Bazley's projection for a perturbed oscillator in two dimensions

(a) A particle in two dimensions has H = −∇² + V with V = V₀ + P, V₀ = 4r² and P = 4/(r² + 4) (ħ²/2m = 1). E₀ is its lowest energy. Bound E₀ from below using only matrix elements of 1/P.
(b) E₀ is its lowest energy with angular momentum ℓ = 3. The rest is as in (a).

Bounds are rounded outwards (lower ones down, upper ones up). Gaps and percentages come from the rounded numbers as printed.

(a) The ground state has no node, so work among radial states. Here ∇²ψ = ψ″ + ψ′/r, with weight r.

With V₀ alone the levels are eₙ = 2(4n + 2), so E₀ ≥ 4. As P > 0, Cauchy–Schwarz gives P ≥ Σ|φᵢ⟩(M⁻¹)ᵢⱼ⟨φⱼ| over the first few eigenfunctions, with Mᵢⱼ = (φᵢ, φⱼ/P). This leaves all other levels unmoved. Here 1/P = r²/4 + 1. In units of ‖φ₀‖², integrals are averages over e^(−2r²), with ⟨rⁿ⁺²⟩/⟨rⁿ⟩ = (n + 2)/4.

Start with φ₀ = e^(−r²):
  M₀₀ = ⟨1 + r²/4⟩ = 1 + 1/8 = 9/8
The lowest level moves to 4 + 8/9 = 44/9, which is under e₁ = 12 and so bounds E₀.

Add φ₁ = (1 − 2r²)e^(−r²), of energy 12 and squared norm 1:
  M₀₁ = ⟨1 − 7r²/4 − r⁴/2⟩ = 1 − 7/8 − 1/4 = −1/8
  M₁₁ = ⟨1 − 15r²/4 + 3r⁴ + r⁶⟩ = 1 − 15/8 + 3/2 + 3/4 = 11/8
On this span the operator is diag(e) + M⁻¹diag(‖φ‖²) = [[240/49, 4/49], [4/49, 624/49]]. Its characteristic equation 49E² − 864E + 3056 = 0 has no root below 4.8971, which is under e₂ = 20 and so bounds E₀.

Add φ₂ = (1 − 4r² + 2r⁴)e^(−r²), of energy 20 and squared norm 1:
  M₀₂ = ⟨1 − 15r²/4 + r⁴ + r⁶/2⟩ = 1 − 15/8 + 1/2 + 3/8 = 0
  M₁₂ = ⟨1 − 23r²/4 + 17r⁴/2 − 3r⁶/2 − r⁸⟩ = 1 − 23/8 + 17/4 − 9/8 − 3/2 = −1/4
  M₂₂ = ⟨1 − 31r²/4 + 18r⁴ − 11r⁶ + r¹⁰⟩ = 1 − 31/8 + 9 − 33/4 + 15/4 = 13/8
On this span the operator is diag(e) + M⁻¹diag(‖φ‖²) = [[3032/619, 52/619, 8/619], [52/619, 7896/619, 72/619], [8/619, 72/619, 12772/619]]. Its characteristic equation 619E³ − 23700E² + 264144E − 797888 = 0 has no root below 4.89731, which is under e₃ = 28 and so bounds E₀.

Upper bound. Take ψ = (4 + r²)φ with φ = e^(−7r²/6), where the prefactor cancels the denominator of P. Averaging over the normalized φ², ⟨rⁿ⁺²⟩/⟨rⁿ⟩ = 3(n + 2)/14, so ⟨r²⟩ = 3/7, ⟨r⁴⟩ = 18/49 and ⟨r⁶⟩ = 162/343. Then
  norm = ⟨r⁴ + 8r² + 16⟩ = 18/49 + 24/7 + 16 = 970/49
  kinetic = ⟨49r⁶/9 + 308r⁴/9 + 484r²/9⟩ = 18/7 + 88/7 + 484/21 = 802/21
  potential = ⟨4r⁶ + 32r⁴ + 68r² + 16⟩ = 648/343 + 576/49 + 204/7 + 16 = 20164/343
and E₀ ≤ (802/21 + 20164/343)/(970/49) = 9979/2037 < 4.89888.

So 4.89731 ≤ E₀ ≤ 4.89888, a gap of 0.18% of the shift that P causes (0.897). Numerically (uncertified) E₀ ≈ 4.897327. On the same scale the lower bounds 4.00000, 4.88888, 4.89710 and 4.89731 miss it by 100%, 0.94%, 0.025% and 0.0019%, and the upper by 0.17%.

(b) Writing ψ = r³e^(3iθ)f(r) makes f a radial function in 8 dimensions, with ∇²f = f″ + 7f′/r and weight r⁷.

With V₀ alone the levels are eₙ = 2(4n + 8), so E₀ ≥ 16. Here 1/P = r²/4 + 1. In units of ‖φ₀‖², integrals are averages over e^(−2r²), with ⟨rⁿ⁺²⟩/⟨rⁿ⟩ = (n + 8)/4.

Start with φ₀ = e^(−r²):
  M₀₀ = ⟨1 + r²/4⟩ = 1 + 1/2 = 3/2
The lowest level moves to 16 + 2/3 = 50/3, which is under e₁ = 24 and so bounds E₀.

Add φ₁ = (1 − r²/2)e^(−r²), of energy 24 and squared norm 1/4:
  M₀₁ = ⟨1 − r²/4 − r⁴/8⟩ = 1 − 1/2 − 5/8 = −1/8
  M₁₁ = ⟨1 − 3r²/4 + r⁶/16⟩ = 1 − 3/2 + 15/16 = 7/16
On this span the operator is diag(e) + M⁻¹diag(‖φ‖²) = [[684/41, 2/41], [8/41, 1008/41]]. Its characteristic equation 41E² − 1692E + 16816 = 0 has no root below 16.68172, which is under e₂ = 32 and so bounds E₀.

Add φ₂ = (1 − r² + r⁴/5)e^(−r²), of energy 32 and squared norm 1/10:
  M₀₂ = ⟨1 − 3r²/4 − r⁴/20 + r⁶/20⟩ = 1 − 3/2 − 1/4 + 3/4 = 0
  M₁₂ = ⟨1 − 5r²/4 + 13r⁴/40 + 3r⁶/40 − r⁸/40⟩ = 1 − 5/2 + 13/8 + 9/8 − 21/16 = −1/16
  M₂₂ = ⟨1 − 7r²/4 + 9r⁴/10 − r⁶/20 − 3r⁸/50 + r¹⁰/100⟩ = 1 − 7/2 + 9/2 − 3/4 − 63/20 + 21/10 = 1/5
On this span the operator is diag(e) + M⁻¹diag(‖φ‖²) = [[5222/313, 16/313, 2/313], [64/313, 7704/313, 24/313], [20/313, 60/313, 10180/313]]. Its characteristic equation 313E³ − 23106E² + 548928E − 4180160 = 0 has no root below 16.68236, which is under e₃ = 40 and so bounds E₀.

Upper bound. Take f = (4 + r²)φ with φ = e^(−23r²/20), where the prefactor cancels the denominator of P. Averaging over the normalized φ², ⟨rⁿ⁺²⟩/⟨rⁿ⟩ = 5(n + 8)/23, so ⟨r²⟩ = 40/23, ⟨r⁴⟩ = 2000/529 and ⟨r⁶⟩ = 120000/12167. Then
  norm = ⟨r⁴ + 8r² + 16⟩ = 2000/529 + 320/23 + 16 = 17824/529
  kinetic = ⟨529r⁶/100 + 828r⁴/25 + 1296r²/25⟩ = 1200/23 + 2880/23 + 10368/115 = 30768/115
  potential = ⟨4r⁶ + 32r⁴ + 68r² + 16⟩ = 480000/12167 + 64000/529 + 2720/23 + 16 = 3585552/12167
and E₀ ≤ (30768/115 + 3585552/12167)/(17824/529) < 16.68685.

So 16.68236 ≤ E₀ ≤ 16.68685, a gap of 0.66% of the shift that P causes (0.682). Numerically (uncertified) E₀ ≈ 16.682413. On the same scale the lower bounds 16.00000, 16.66666, 16.68172 and 16.68236 miss it by 100%, 2.3%, 0.10% and 0.0078%, and the upper by 0.65%.